Landau levels with both Rashba and Dresselhaus coupling

An electron in the continuum plane has H = ½π² + (σ_xπ_y − σ_yπ_x) + 0.1(σ_xπ_x − σ_yπ_y) + ½σ_z, with π = p + ½(−y, x) for a field B = 1, Pauli matrices σ and ħ = m = e = 1. With n the Landau index, the parity (−1)ⁿσ_z is conserved. Enclose E, the lowest Landau level of parity +1.

Bounds, including intermediate ones, are rounded outwards (lower ones down, upper ones up). Relative gaps come from the printed numbers.

The state (n, σ_z) has energy (n + ½) + ½σ_z. The Rashba term joins (n, ↑) to (n + 1, ↓), with the squared element 2·1·1²(n + 1) = 2(n + 1). The Dresselhaus term joins (n, ↓) to (n + 1, ↑), with 0.02(n + 1). The sector is a chain with energies aᵢ and bonds bᵢ from i to i + 1:
i | n, spin | aᵢ | bᵢ²
0 | 0, ↑ | 1 | 2
1 | 1, ↓ | 1 | 0.04
2 | 2, ↑ | 3 | 6
3 | 3, ↓ | 3 | 0.08
4 | 4, ↑ | 5 | 10
5 | 5, ↓ | 5 | 0.12
6 | 6, ↑ | 7 | 14
7 | 7, ↓ | 7 | 0.16

Completing the square on the lowering operator leaves 0.5 + 0.5 − 2 = −1 for ↑ and 0.5 − 0.5 − 0.02 = −0.02 for ↓, so H ≥ −1.

Cutting the chain gives upper bounds. For lower bounds, Cauchy–Schwarz trades each bond b of the tail for shifts −w and −b²/w of its two sites. If the tail then stays above ε, there are at most as many levels below ε as negative pivots dᵢ = aᵢ − ε − bᵢ²/dᵢ₊₁.

Keep 3 sites, with w alternating between 2 and 0.024 from b₂ on. Site 3 becomes 3 − 0.024 − 6/2 ≥ −0.0240, and site 4 becomes 5 − 2 − 0.08/0.024 ≥ −0.3334. Every two sites these rise by 0 and 0.33. At ε = −0.4283:
  d₂ = 3.4283 − 2 ≈ 1.4283
  d₁ = 1.4283 − 0.04/1.4283 ≈ 1.4002947
  d₀ = 1.4283 − 2/1.4002947 ≈ 0.000029
With no negative pivots, E ≥ −0.4283. The plain cut at ε = −0.4200 has
  d₂ = 3.42
  d₁ = 1.42 − 0.04/3.42 ≈ 1.408304
  d₀ = 1.42 − 2/1.408304 ≈ −0.00015
With one negative pivot, E ≤ −0.4200.

Keep 6 sites, with w alternating between 0.023 and 2 from b₅ on. Site 6 becomes 7 − 2 − 0.12/0.023 ≥ −0.21739131, and site 7 becomes 7 − 0.023 − 14/2 ≥ −0.02300000. Every two sites these rise by 0.26 and 0. At ε = −0.42628672:
  d₅ = 5.42628672 − 0.023 ≈ 5.403287
  d₄ = 5.42628672 − 10/5.403287 ≈ 3.575561
  d₃ = 3.42628672 − 0.08/3.575561 ≈ 3.40391261
  d₂ = 3.42628672 − 6/3.40391261 ≈ 1.66360927
  d₁ = 1.42628672 − 0.04/1.66360927 ≈ 1.4022426126
  d₀ = 1.42628672 − 2/1.4022426126 ≈ 0.000000012
With no negative pivots, E ≥ −0.42628672. The plain cut at ε = −0.42628653 has
  d₅ = 5.42628653
  d₄ = 5.42628653 − 10/5.42628653 ≈ 3.58340559
  d₃ = 3.42628653 − 0.08/3.58340559 ≈ 3.4039613988
  d₂ = 3.42628653 − 6/3.4039613988 ≈ 1.6636343442
  d₁ = 1.42628653 − 0.04/1.6636343442 ≈ 1.40224278497
  d₀ = 1.42628653 − 2/1.40224278497 ≈ −0.0000000029
With one negative pivot, E ≤ −0.42628653.

In exact arithmetic, with gaps relative to the cyclotron energy 1:
sites | first w | lower | upper | relative gap | seconds
1 | 2 | −1.1 | 1.1 | 2.2 | 0.03
2 | 0.029 | −0.429 | −0.414 | 0.015 | 0.03
3 | 2 | −0.4283 | −0.4200 | 0.0083 | 0.04
4 | 0.024 | −0.426293 | −0.426204 | 8.9e-5 | 0.04
5 | 2 | −0.426291 | −0.426258 | 3.3e-5 | 0.03
6 | 0.023 | −0.42628672 | −0.42628653 | 1.9e-7 | 0.04
8 | 0.022 | −0.42628670365 | −0.42628670347 | 1.8e-10 | 0.04

The eigenstate's weights on sites 0 to 5 are about 0.4903, 0.4987, 0.0072, 0.0037, 2.3e-5 and 8.0e-6 (uncertified). They give ⟨σ_z⟩ ≈ −0.005.

The first three levels of each parity:
parity | level | lower | upper
+1 | 1 | −0.42629 | −0.42628
+1 | 2 | 0.53745 | 0.53746
+1 | 3 | 1.82301 | 1.82302
−1 | 1 | −0.10806 | −0.10805
−1 | 2 | 0.09039 | 0.09040
−1 | 3 | 1.15799 | 1.15800
The ground level has parity +1, and the first gap lies between 0.31822 and 0.31824, against 1 without spin–orbit coupling.